Bottom of the lowest band, from local energies, in a simple cubic lattice with space group P4₂32

A particle in the infinite continuum has H = −∇² + V, where

V = −0.8 C₁ + 5 C₂ − 1.5 C₃
C₁ = cos(x + y) + cos(x − y) + cyclic
C₂ = sin x sin y sin z
C₃ = cos 2x cos y − cos 2x cos z + cyclic

Lengths are in units of a/2π and energies of (2πħ/a)²/2m, for a cube of side a. Reciprocal vectors G = (h, j, l) have integer entries, and |G|² = h² + j² + l². Bound the least energy E₀, which is measured from V's mean. “+ cyclic” adds the two images, under x → y → z → x, of all the terms before it in its sum.

Bounds are rounded outwards (lower ones down, upper ones up). Percentages come from the printed numbers.

Term by term V ≥ −(0.8×6 + 5×1 + 1.5×6) = −18.8, and subdividing the cell proves V ≥ v = −5.01. To improve on E₀ ≥ −5.01, write H = (∇ + ∇S)†·(∇ + ∇S) + ε, with S real and periodic. Here ε = V + ∇²S − |∇S|² is the local energy of exp(−S). The first term is nonnegative and annihilates exp(−S), so min ε ≤ E₀ ≤ max ε (Barta).

Build S from C₁, C₂ and C₃. Each symmetrized wave C below has −∇²C = tC, so its coefficient in ∇Cᵢ·∇Cⱼ is that in CᵢCⱼ times (tᵢ + tⱼ − t)/2.

wave | t | size at most
C₁ | 2 | 6
C₂ | 3 | 1
C₃ | 5 | 6
C₄ = cos 2x + cos 2y + cos 2z | 4 | 3
C₅ = cos 2x cos y cos z + cyclic | 6 | 3
C₆ = cos(2x + 2y) + cos(2x − 2y) + cyclic | 8 | 6
C₇ = sin 2x sin 2y sin z + cyclic | 9 | 3
C₈ = cos 3x cos y + cos 3x cos z + cyclic | 10 | 6
C₉ = cos 2x cos 2y cos 2z | 12 | 1
C₁₀ = cos 3x cos 2y − cos 3x cos 2z + cyclic | 13 | 6
C₁₁ = cos 3x cos 2y cos z + cos 3x cos y cos 2z + cyclic | 14 | 6
C₁₂ = sin 3x sin 2y sin z − sin 3x sin y sin 2z + cyclic | 14 | 6
C₁₃ = cos 4x + cos 4y + cos 4z | 16 | 3
C₁₄ = cos 4x cos y cos z + cyclic | 18 | 3
C₁₅ = cos(3x + 3y) + cos(3x − 3y) + cyclic | 18 | 6
C₁₆ = cos 4x cos 2y + cos 4x cos 2z + cyclic | 20 | 6

C₁² = 3 + 2 C₁ + 2 C₄ + 4 C₅ + (1/2) C₆, so |∇C₁|² = 6 + 2 C₁ − 4 C₅ − C₆
C₁C₂ = (1/2) C₇, so ∇C₁·∇C₂ = −C₇
C₁C₃ = −(3/2) C₃ + (1/2) C₁₀, so ∇C₁·∇C₃ = −(3/2) C₃ − (3/2) C₁₀
C₂² = 1/8 − (1/8) C₄ + (1/16) C₆ − (1/8) C₉, so |∇C₂|² = 3/8 − (1/8) C₄ − (1/16) C₆ + (3/8) C₉
C₂C₃ = (1/4) C₁₂, so ∇C₂·∇C₃ = −(3/4) C₁₂
C₃² = 3/2 − (3/4) C₁ + (1/2) C₄ + 2 C₅ − (1/2) C₆ − (1/2) C₈ − 3 C₉ + C₁₁ + (1/2) C₁₃ − C₁₄ − (1/4) C₁₅ + (1/4) C₁₆, so |∇C₃|² = 15/2 − 3 C₁ + (3/2) C₄ + 4 C₅ − (1/2) C₆ + 3 C₉ − 2 C₁₁ − (3/2) C₁₃ + 4 C₁₄ + C₁₅ − (5/4) C₁₆

For S = s₁C₁ + s₂C₂ + s₃C₃, ε has mean −6 s₁² − 0.375 s₂² − 7.5 s₃², and its terms include C₁ times −0.8 − 2 s₁ − 2 s₁² + 3 s₃², C₂ times 5 − 3 s₂ and C₃ times −1.5 − 5 s₃ + 3 s₁s₃.

The coefficients −0.4, 5/3 and −0.3 would make ∇²S cancel V. Tuned for a term-by-term estimate, S = −0.26 C₁ − 0.26 C₃ gives
ε = −0.9126 − 0.2124 C₁ + 5 C₂ + 0.0028 C₃ − 0.1014 C₄ + 0.1014 C₆ − 0.2028 C₉ + 0.2028 C₁₀ + 0.1352 C₁₁ + 0.1014 C₁₃ − 0.2704 C₁₄ − 0.0676 C₁₅ + 0.0845 C₁₆.
The waves add up to at most 11.463 in size, so E₀ ≥ −12.38, which is no better than v.

Tuned for the true minimum, S = −0.21 C₁ + 0.91 C₂ − 0.15 C₃ gives
ε = −0.7438875 − 0.4007 C₁ + 2.27 C₂ − 0.6555 C₃ + 0.0697625 C₄ + 0.0864 C₅ + 0.10710625 C₆ − 0.3822 C₇ − 0.3780375 C₉ + 0.0945 C₁₀ + 0.045 C₁₁ − 0.20475 C₁₂ + 0.03375 C₁₃ − 0.09 C₁₄ − 0.0225 C₁₅ + 0.028125 C₁₆.
At (0, 0, 0), ε ≈ −2.28, and subdivision proves −2.38 ≤ ε ≤ 3.8 everywhere.

Since min ε is concave in S, it can be maximized numerically, and then proved by subdivision. The listed waves join S in order of their terms' sizes in the last ε above. The shortfall is measured from the upper end of −1.8554 ≤ E₀ ≤ −1.8553, which Ritz's method and a Schur complement give in 608 fully symmetric functions (the ground state is positive, so it has that symmetry).

waves in S | rounded coefficients of C₁, C₂, C₃ | E₀ ≥ | relative shortfall | time
C₁, C₂ and C₃ | −0.22, 0.91, −0.15 | −2.356 | 27% | 1.2 s
+ C₇, C₁₂ | −0.23, 1.0, −0.16 | −2.140 | 15% | 0.6 s
+ C₆, C₉, C₁₀ | −0.27, 1.1, −0.17 | −2.077 | 12% | 0.6 s
+ C₄, C₅, C₈, C₁₁, C₁₃, C₁₄, C₁₅, C₁₆ | −0.29, 1.2, −0.18 | −1.948 | 5.0% | 0.9 s

Add one wave to C₁, C₂ and C₃ and optimize again, for six of the 13 others. C₆ with a rounded coefficient of −0.014 gives E₀ ≥ −2.317 (removing 7.8% of the shortfall), C₇ with −0.022 gives −2.167 (38%), C₉ with 0.016 gives −2.329 (5.4%), C₁₀ with 0.0037 gives −2.331 (5.0%), C₁₁ with 0.0024 gives −2.338 (3.6%) and C₁₂ with −0.0040 gives −2.331 (5.0%).

Second-order perturbation theory gives −0.8²×3/2 − 5²×(1/8)/3 − 1.5²×(3/2)/5 ≈ −2.677, which is provably too low, by about 44% of |E₀|.